Two-photon Rabi model: lowest level of a sector

A doublet (σz = ±1, σ₊ = σ₋† = |↑⟩⟨↓|) couples to an untruncated oscillator a. In units of a's quantum,
H = a†a + 1.5σz + 0.4(a² + a†²)(σ₊ + σ₋).
Enclose the lowest energy E among the states that H connects to |0,↓⟩ (no quanta).

Bounds are rounded outwards (lower ones down, upper ones up). Gaps, misses and percentage errors come from the printed numbers.

a²σ₊ annihilates |0,↓⟩, and a†²σ₊ and a†²σ₋ alternately generate |0,↓⟩, |2,↑⟩, |4,↓⟩, |6,↑⟩, |8,↓⟩, …. In this chain d(n) = ⟨n|H|n⟩ and β(n) = ⟨n−1|H|n⟩², counting sites from 0.
|4j,↓⟩: d(2j) = 4j − 1.5, β(2j) = 0.16(4j)(4j−1).
|4j+2,↑⟩: d(2j+1) = (4j+2) + 1.5 = 4j + 3.5, β(2j+1) = 0.16(4j+2)(4j+1).
Thus d = −1.5, 3.5, 2.5, 7.5, 6.5, 11.5, 10.5, 15.5, … and β = 0, 0.32, 1.92, 4.8, 8.96, 14.4, 21.12, 29.12, ….

For any weight q > 0, a link can lower the energy by at most qψ(n)² + (β/q)ψ(n−1)², by a completed square. So H ≥ diag R, with R(n) = d(n) − q(n) − β(n+1)/q(n+1) and q(0) = 0. The weights q(2j) = 0.8(4j) and q(2j+1) = 0.8(4j+2) give
R(2j) = 4j − 1.5 − 0.8(4j) − 0.2(4j+1) = −1.7,
R(2j+1) = 4j + 3.5 − 0.8(4j+2) − 0.2(4j+3) = 1.3.
So R = −1.7, 1.3, −1.7, 1.3, −1.7, … and E ≥ R(0) = −1.7.

Now keep sites 0 to 4 exact. For the tail, q(2j) = 0.64(4j) and q(2j+1) = 0.64(4j+2) give
R(2j) = 4j − 1.5 − 0.64(4j) − 0.25(4j+1) = 0.44j − 1.75,
R(2j+1) = 4j + 3.5 − 0.64(4j+2) − 0.25(4j+3) = 0.44j + 1.47.
Beyond site 4, R(n) ≥ R(6) = −0.43 ≥ x = −1.5711, so there the pivots of H − x, eliminated inwards by p(n) = d(n) − x − β(n+1)/p(n+1), are at least q(n). From q(5) = 6.4, rounding down:
p(4): 8.0711 − 14.4/6.4 → 5.8211
p(3): 9.0711 − 8.96/5.8211 → 7.5318
p(2): 4.0711 − 4.8/7.5318 → 3.4338
p(1): 5.0711 − 1.92/3.4338 → 4.5119
p(0): 0.0711 − 0.32/4.5119 → 0.0001
All are positive, so E ≥ −1.5711. The state ψ = (200, −25, 10, −3, 1) has Σψ² = 40735 and Σdψ² = −60000 + 2187.5 + 250 + 67.5 + 6.5 = −57488.5, and the links subtract 2(5000√0.32 + 250√1.92 + 30√4.8 + 3√8.96) ≥ 6499, so ⟨H⟩ ≤ (−57488.5 − 6499)/40735 ≤ −1.5708.

The coupling lowers the level by S = d(0) − E ≈ 0.0709. Each row is a separate certificate, whose pivots keep more digits than the worked ones.
last site kept | lower (pivots) | upper (chain cut there) | gap/S | time
1 | −1.575 | −1.563 | 0.17 | 3 ms
2 | −1.5729 | −1.5695 | 0.048 | 3 ms
4 | −1.570926 | −1.570840 | 0.0012 | 3 ms
5 | −1.570886 | −1.570874 | 1.7e-4 | 3 ms
7 | −1.57088221 | −1.57088173 | 6.8e-6 | 4 ms
9 | −1.570882075 | −1.570882053 | 3.1e-7 | 4 ms

The bound −1.7 misses by 182% of S, of which 36% is ⟨R⟩ − R(0) and 64% the dropped squares. Uncertified, ⟨a†a⟩ ≈ 0.0423 and ⟨σz⟩ ≈ −0.969.

Second-order perturbation theory about site 0 gives −1.5 − 0.32/5 ≈ −1.5640, which is too high by 9.7% of S. Fourth order adds (0.32/5²)(0.32/5 − 1.92/4) ≈ −0.0053, and the sum, −1.5693, is too high by 2.2% of S. Without the odd links (rotating-wave approximation) the lowest level is the unpaired |0,↓⟩, at −1.5, which is too high by 100% of S.